Testing eleven moments of two boson modes

The a are boson annihilation operators. Does any state have these means?
  (a) ⟨a₁²⟩ = −0.6, ⟨a₁²a₂⟩ = −0.3, ⟨a₁†a₁⟩ = 0.7, ⟨a₂†a₂⟩ = 0.7, ⟨a₁†a₁³⟩ = −0.3, ⟨a₂†a₁³⟩ = −0.1, ⟨a₂†²a₁⟩ = −0.3, ⟨a₁†a₁a₂⟩ = 0.5, ⟨a₁†²a₁²⟩ = 0, ⟨a₁†a₂†a₁²⟩ = 0.5, ⟨a₁†a₂†a₁a₂⟩ = 1
  (b) ⟨a₁²⟩ = −0.16, ⟨a₁²a₂⟩ = −0.1, ⟨a₁†a₁⟩ = 0.6, ⟨a₂†a₂⟩ = 0.1, ⟨a₁†a₁³⟩ = −0.3, ⟨a₂†a₁³⟩ = 0.4, ⟨a₂†²a₁⟩ = −0.12, ⟨a₁†a₁a₂⟩ = −0.3, ⟨a₁†²a₁²⟩ = 0.56, ⟨a₁†a₂†a₁²⟩ = −0.2, ⟨a₁†a₂†a₁a₂⟩ = 0.1
  (c) ⟨a₁²⟩ = 0.2, ⟨a₁²a₂⟩ = −0.9, ⟨a₁†a₁⟩ = 1, ⟨a₂†a₂⟩ = 0.3, ⟨a₁†a₁³⟩ = 0.5, ⟨a₂†a₁³⟩ = 0.2, ⟨a₂†²a₁⟩ = −0.1, ⟨a₁†a₁a₂⟩ = 0.6, ⟨a₁†²a₁²⟩ = 1.6, ⟨a₁†a₂†a₁²⟩ = 0.2, ⟨a₁†a₂†a₁a₂⟩ = 0
  (d) ⟨a₁²⟩ = −0.7, ⟨a₁²a₂⟩ = −0.3, ⟨a₁†a₁⟩ = 1.2, ⟨a₂†a₂⟩ = 0.9, ⟨a₁†a₁³⟩ = 0.4, ⟨a₂†a₁³⟩ = 0.5, ⟨a₂†²a₁⟩ = −0.1, ⟨a₁†a₁a₂⟩ = 0.9, ⟨a₁†²a₁²⟩ = 0.1, ⟨a₁†a₂†a₁²⟩ = 0.8, ⟨a₁†a₂†a₁a₂⟩ = 0.9

(a) For A = x₁·a₂ + x₂·a₁†² + x₃·a₁†a₁ + x₄·a₂†a₁ with real x, every state has ⟨A†A⟩ = xᵀMx ≥ 0. Here Mᵢⱼ is the real part of ⟨Oᵢ†Oⱼ⟩, for the operators O in A. The given means are real, so the adjoint of each operator has the same mean:
  M₁₁ = ⟨a₂†a₂⟩; M₁₂ = ⟨a₁²a₂⟩; M₁₃ = ⟨a₁†a₁a₂⟩; M₁₄ = ⟨a₂†²a₁⟩
  M₂₂ = 2 + 4⟨a₁†a₁⟩ + ⟨a₁†²a₁²⟩; M₂₃ = 2⟨a₁²⟩ + ⟨a₁†a₁³⟩; M₂₄ = ⟨a₂†a₁³⟩
  M₃₃ = ⟨a₁†a₁⟩ + ⟨a₁†²a₁²⟩; M₃₄ = ⟨a₁†a₂†a₁²⟩
  M₄₄ = ⟨a₁†a₁⟩ + ⟨a₁†a₂†a₁a₂⟩
With the given numbers, M = [[0.7, −0.3, 0.5, −0.3], [−0.3, 4.8, −1.5, −0.1], [0.5, −1.5, 0.7, 0.5], [−0.3, −0.1, 0.5, 1.7]]. No principal 2 × 2 minor is negative. Completing squares,
  10xᵀMx = (1/7)(7x₁ − 3x₂ + 5x₃ − 3x₄)² + (1/42)(−45x₂ + 12x₃ + 25x₄)² + (1/30)(147x₂ + 5x₄)² − (3609/5)x₂².

The squared forms are independent, so a negative coefficient makes xᵀMx negative for some x, and no state has these means. For example, A = 2a₂ + a₂†a₁ − 3a₁†a₁ − a₁†² demands 2 + 12⟨a₁²⟩ + 14⟨a₁†a₁⟩ + 4⟨a₂†a₂⟩ + 4⟨a₂†²a₁⟩ − 4⟨a₁²a₂⟩ − 12⟨a₁†a₁a₂⟩ − 2⟨a₂†a₁³⟩ + ⟨a₁†a₂†a₁a₂⟩ − 6⟨a₁†a₂†a₁²⟩ + 6⟨a₁†a₁³⟩ + 10⟨a₁†²a₁²⟩ ≥ 0, but 2 + 12·(−0.6) + 14·0.7 + 4·0.7 + 4·(−0.3) − 4·(−0.3) − 12·0.5 − 2·(−0.1) + 1 − 6·0.5 + 6·(−0.3) = −2.2.

(b) With the given numbers, M = [[0.1, −0.1, −0.3, −0.12], [−0.1, 4.96, −0.62, 0.4], [−0.3, −0.62, 1.16, −0.2], [−0.12, 0.4, −0.2, 0.7]]. Completing squares,
  50xᵀMx = (1/5)(5x₁ − 5x₂ − 15x₃ − 6x₄)² + (1/13)(−46x₂ + 13x₃ − 28x₄)² + (7/1937)(149x₂ − 158x₄)² − (91429/745)x₄².

No state has these means: A = 3a₂ + a₂†a₁ + a₁†a₁ demands 2⟨a₁†a₁⟩ + 9⟨a₂†a₂⟩ + 6⟨a₂†²a₁⟩ + 6⟨a₁†a₁a₂⟩ + ⟨a₁†a₂†a₁a₂⟩ + 2⟨a₁†a₂†a₁²⟩ + ⟨a₁†²a₁²⟩ ≥ 0, but 2·0.6 + 9·0.1 + 6·(−0.12) + 6·(−0.3) + 0.1 + 2·(−0.2) + 0.56 = −0.16.

(c) With the given numbers, M = [[0.3, −0.9, 0.6, −0.1], [−0.9, 7.6, 0.9, 0.2], [0.6, 0.9, 2.6, 0.2], [−0.1, 0.2, 0.2, 1]]. Completing squares,
  10xᵀMx = (1/3)(3x₁ − 9x₂ + 6x₃ − x₄)² + (1/14)(27x₂ + 14x₃ + 4x₄)² + (1/3759)(−183x₂ + 179x₄)² − (4289/358)x₂².

No state has these means: A = 6a₂ + a₂†a₁ − 2a₁†a₁ + a₁†² demands 2 − 8⟨a₁²⟩ + 9⟨a₁†a₁⟩ + 36⟨a₂†a₂⟩ + 12⟨a₂†²a₁⟩ + 12⟨a₁²a₂⟩ − 24⟨a₁†a₁a₂⟩ + 2⟨a₂†a₁³⟩ + ⟨a₁†a₂†a₁a₂⟩ − 4⟨a₁†a₂†a₁²⟩ − 4⟨a₁†a₁³⟩ + 5⟨a₁†²a₁²⟩ ≥ 0, but 2 − 8·0.2 + 9 + 36·0.3 + 12·(−0.1) + 12·(−0.9) − 24·0.6 + 2·0.2 − 4·0.2 − 4·0.5 + 5·1.6 = −0.6.

(d) With the given numbers, M = [[0.9, −0.3, 0.9, −0.1], [−0.3, 6.9, −1, 0.5], [0.9, −1, 1.3, 0.8], [−0.1, 0.5, 0.8, 2.1]]. Completing squares,
  10xᵀMx = (1/9)(9x₁ − 3x₂ + 9x₃ − x₄)² + (1/4)(−7x₂ + 4x₃ + 9x₄)² + (1/828)(735x₂ + 23x₄)² − (13724/23)x₂².

No state has these means: A = 4a₂ + 2a₂†a₁ − 4a₁†a₁ − a₁†² demands 2 + 16⟨a₁²⟩ + 24⟨a₁†a₁⟩ + 16⟨a₂†a₂⟩ + 16⟨a₂†²a₁⟩ − 8⟨a₁²a₂⟩ − 32⟨a₁†a₁a₂⟩ − 4⟨a₂†a₁³⟩ + 4⟨a₁†a₂†a₁a₂⟩ − 16⟨a₁†a₂†a₁²⟩ + 8⟨a₁†a₁³⟩ + 17⟨a₁†²a₁²⟩ ≥ 0, but 2 + 16·(−0.7) + 24·1.2 + 16·0.9 + 16·(−0.1) − 8·(−0.3) − 32·0.9 − 4·0.5 + 4·0.9 − 16·0.8 + 8·0.4 + 17·0.1 = −0.3.